The band edge of a layered potential

(a) A particle on the line has H = −d²/dx² + V (ħ²/2m = 1). V is periodic, and each period has layers of widths w = (1, 1, 1/4, 1/2) and heights h = (0, 2, 0, 16). Enclose the bottom E₀ of the spectrum.
(b) As in (a), with h = (0, 10, 0, 16).
(c) As in (a), with h = (0, 16, 0, 16).

Bounds are rounded outwards (lower ones down, upper ones up), the free gap is rounded down, and the rank-one test's sum is rounded up. Percentages come from the rounded numbers as printed.

(a) The bottom belongs to a periodic function, and H ≥ V + W′ − W² for any W. The mean of V is μ = (2 + 8)/(11/4) = 40/11, an upper bound. With W′ = μ − V, W passes the interfaces at 0, 40/11, 58/11, 68/11, 0 plus a constant, so centring it gives E₀ ≥ 40/11 − (34/11)² = −716/121 > −5.918, no better than min V.

On one period −d²/dx² ≥ Δ(1 − |1⟩⟨1|), with Δ ≤ 4π²/(Σw)², the free gap, and |1⟩ the normalized constant. By Cauchy–Schwarz, H ≥ E if E < Δ and Σw/(h + Δ − E) ≤ Σw/Δ. Here 64π²/121 > 26/5 = Δ, and E = 4/3 passes the rank-one test: 15/58 + 15/88 + 15/232 + 15/596 ≤ 0.5189 ≤ 55/104. So E₀ ≥ 4/3 > 1.333.

For an upper bound let g be periodic with mean zero and g″ = V − μ, so that ∫Vg = −∫g′². At depth t in each layer, the first-order correction is
  g = −67/88 + 37t/11 − 20t²/11: ∫g′² = 1267/363, ∫g² = 2449/7744
  g = 69/88 − 3t/11 − 9t²/11: ∫g′² = 171/121, ∫g² = 9429/38720
  g = −27/88 − 21t/11 − 20t²/11: ∫g′² = 2053/1452, ∫g² = 2861/30976
  g = −79/88 − 31t/11 + 68t²/11: ∫g′² = 1183/726, ∫g² = 139003/232320
In all ∫g′² = 1049/132, ∫g² = 52819/42240 and ∫(V − μ)g² = 80051/14520. So 1 + (1/2)g gives E₀ ≤ 40/11 + (−1049/176 + 80051/58080)/(11/4 + 52819/168960) < 2.141.

So 1.333 ≤ E₀ ≤ 2.141, a gap of 52% of the depth below V's mean (1.55). Numerically (uncertified) E₀ ≈ 2.0862. On the same scale the lower bounds −5.918 and 1.333 miss it by 516% and 49%, and the upper bounds 3.637 and 2.141 by 100% and 3.5%.

(b) The mean of V is μ = (10 + 8)/(11/4) = 72/11, an upper bound. With W′ = μ − V, W passes the interfaces at 0, 72/11, 34/11, 52/11, 0 plus a constant, so centring it gives E₀ ≥ 72/11 − (36/11)² = −504/121 > −4.17, no better than min V.

Here 64π²/121 > 26/5 = Δ, and E = 2 passes the rank-one test: 5/16 + 5/66 + 5/64 + 5/192 ≤ 0.493 ≤ 55/104. So E₀ ≥ 2.

At depth t in each layer, the first-order correction is
  g = 1/88 + 41t/11 − 36t²/11: ∫g′² = 457/121, ∫g² = 80327/116160
  g = 41/88 − 31t/11 + 19t²/11: ∫g′² = 793/363, ∫g² = 9709/38720
  g = −5/8 + 7t/11 − 36t²/11: ∫g′² = 31/484, ∫g² = 43787/464640
  g = −59/88 − t + 52t²/11: ∫g′² = 1351/726, ∫g² = 37603/232320
In all ∫g′² = 347/44, ∫g² = 16873/14080 and ∫(V − μ)g² = −39881/14520. So 1 + g gives E₀ ≤ 72/11 + (−347/44 − 39881/14520)/(11/4 + 16873/14080) < 3.86.

So 2.00 ≤ E₀ ≤ 3.86, a gap of 66% of the depth below V's mean (2.80). Numerically (uncertified) E₀ ≈ 3.748. On the same scale the lower bounds −4.17 and 2.00 miss it by 283% and 62%, and the upper bounds 6.55 and 3.86 by 100% and 4.0%.

(c) The mean of V is μ = (16 + 8)/(11/4) = 96/11, an upper bound. With W′ = μ − V, W passes the interfaces at 0, 96/11, 16/11, 40/11, 0 plus a constant, so centring it gives E₀ ≥ 96/11 − (48/11)² = −1248/121 > −10.32, no better than min V.

Here 64π²/121 > 26/5 = Δ, and E = 2 passes the rank-one test: 5/16 + 5/96 + 5/64 + 5/192 ≤ 0.469 ≤ 55/104. So E₀ ≥ 2.

At depth t in each layer, the first-order correction is
  g = 13/22 + 4t − 48t²/11: ∫g′² = 784/121, ∫g² = 10223/7260
  g = 5/22 − 52t/11 + 40t²/11: ∫g′² = 2032/363, ∫g² = 497/484
  g = −19/22 + 28t/11 − 48t²/11: ∫g′² = 76/121, ∫g² = 3023/29040
  g = −1/2 + 4t/11 + 40t²/11: ∫g′² = 1064/363, ∫g² = 167/2904
In all ∫g′² = 172/11, ∫g² = 457/176 and ∫(V − μ)g² = −1928/363. So 1 + (2/3)g gives E₀ ≤ 96/11 + (−1376/99 − 7712/3267)/(11/4 + 457/396) < 4.57.

So 2.00 ≤ E₀ ≤ 4.57, a gap of 56% of the depth below V's mean (4.55). Numerically (uncertified) E₀ ≈ 4.182. On the same scale the lower bounds −10.32 and 2.00 miss it by 319% and 48%, and the upper bounds 8.73 and 4.57 by 100% and 8.5%.